⁴⁴Ca in the f7/2–p3/2–p1/2–f5/2 shell model with a surface delta force, spin 0

⁴⁴Ca is modelled as four neutrons outside an inert ⁴⁰Ca core, in the finite basis of the orbits 0f7/2, 1p3/2, 1p1/2 and 0f5/2 at ε = 0, 2.1, 4 and 6.5 MeV. They interact only through the surface delta force −4πA δ(Ω₁₂), with all radial integrals set to 1 and A = 0.4 MeV. Bound E, the lowest of the 28 levels with spin I = 0.

Bounds are rounded outwards (lower ones down, upper ones up). Gaps come from the printed numbers.

Some diagonal elements of the interaction V, in MeV:
f7/2–f7/2, J = 0, 2, 4, 6: −1.60, −0.38, −0.19, −0.09
f7/2–p3/2, J = 2…5: −0.82, 0, −0.25, 0
f7/2–p1/2, J = 3, 4: 0, −0.36
p3/2–p3/2, J = 0, 2: −0.80, −0.16
p3/2–p1/2, J = 1, 2: 0, −0.32
p1/2–p1/2, J = 0: −0.40
Between J = 0 pairs in f7/2, p3/2, p1/2, f5/2, V ≈ [−1.60, −1.13, −0.80, −1.39; −1.13, −0.80, −0.57, −0.98; −0.80, −0.57, −0.40, −0.69; −1.39, −0.98, −0.69, −1.20].

Average over all determinants of (f7/2)⁴. Pair counts times means of the unrounded V are 6·(−0.229) for f7/2–f7/2. With Σε = 0, this centroid, taken without regard to spin, is −1.37.

H is the sum over 6 pairs of V + (ε₁ + ε₂)/3, whose lowest eigenvalues are at least −2.812 (J = 0), −1.439 (J = 2), −0.516 (J = 4) and −0.124 (J = 6). So E ≥ 6·(−2.812) ≥ −16.88. By Yang's bound one pair state holds at most 4·18/(2·20) = 9/5 pairs, so filling the multiplets gives E ≥ (9/5)·(−2.812) + (21/5)·(−1.439) ≥ −11.11.

Minimizing ⟨H⟩ over two-body density matrices that obey necessary conditions gives a lower bound. Coupled to good angular momentum, the matrix has 94 entries, with ⟨I²⟩ = 0. D, Q and G require ⟨O†O⟩ ≥ 0 for O = aa, a†a† and a†a, and T1 and T2 require ⟨O†O + OO†⟩ ≥ 0 for a†a†a† and a†a†a, in blocks labelled by the rank of O. Where a row's optimum clearly violates a block not yet imposed, one is named.
conditions | blocks, largest size | E ≥ | gap | violated eigenvalue | time
D | 7, 8 | −9.9806 | 213% | G(3): −0.45 | 50 ms
DQ | 14, 8 | −9.9806 | 213% | G(3): −0.45 | 40 ms
DG | 15, 13 | −4.1749 | 1.9% | T2(11/2): −0.0047 | 0.1 s
DQG | 22, 13 | −4.1749 | 1.9% | T2(11/2): −0.0047 | 0.2 s
+T1 | 31, 28 | −4.1749 | 1.9% | T2(11/2): −0.0047 | 0.6 s
+T2 | 41, 89 | −4.1287 | 0.25% | – | 5 s
From above, seniority 0 (9 states, 9 ms) gives −4.0993 and diagonalization (565 states, 30 ms) gives −4.1219. So −4.1287 ≤ E ≤ −4.1219 MeV, with the lower bound from the +T2 row, whose own certificate isn't printed. Gaps to that upper bound are shares of 2.7519 MeV, the trial state's gain below the centroid.

In the trial state, the DQG certificate's squares make up its gap of 0.0530 MeV (D 65%, G 35%). Of its 8 G blocks, these matter most. Listed, from unrounded values, are the lowest eigenvalue at the DQ optimum, the MeV lost if the block is dropped, its squares' value in the trial state, and the main transitions in its leading square (where that is well determined).
block | eigenvalue | loss | value | transitions
(5) | −0.23 | 0.40 | 0.002 | 46% p3/2→f7/2, 44% f7/2→f7/2, 5% f7/2→p3/2
(3) | −0.45 | 0.30 | 0.01 | 34% f5/2→p1/2, 29% f5/2→f5/2, 17% f5/2→p3/2
(1) | −0.30 | 0.27 | 0.003 | –
(2) | −0.23 | 0.020 | 0.004 | 29% f5/2→p3/2, 21% f5/2→f7/2, 15% p1/2→p3/2
(4) | −0.23 | 0.012 | 0.002 | 45% f5/2→f7/2, 28% p1/2→f7/2, 16% f5/2→p3/2

The orbits' occupations (uncertified), and the number of pairs in the fullest J = 0 state:
optimum | f7/2 | p3/2 | p1/2 | f5/2 | pairs
DQ | 2.98 | 0.59 | 0.18 | 0.24 | 3.55
DQG | 3.70 | 0.21 | 0.04 | 0.05 | 1.56
+T1 | 3.70 | 0.21 | 0.04 | 0.05 | 1.56
+T2 | 3.70 | 0.21 | 0.04 | 0.05 | 1.56
seniority 0 | 3.70 | 0.21 | 0.04 | 0.05 | 1.57
diagonalization | 3.70 | 0.21 | 0.04 | 0.05 | 1.56

With ⟨H⟩ ≤ −4.12 added, the last rung proves that the lowest state has, on average, 3.64 to 3.76 nucleons in f7/2, 0.16 to 0.27 in p3/2, 0.02 to 0.06 in p1/2 and 0.03 to 0.07 in f5/2. So f7/2 holds at least 0.24 fewer than the 4 of simple filling.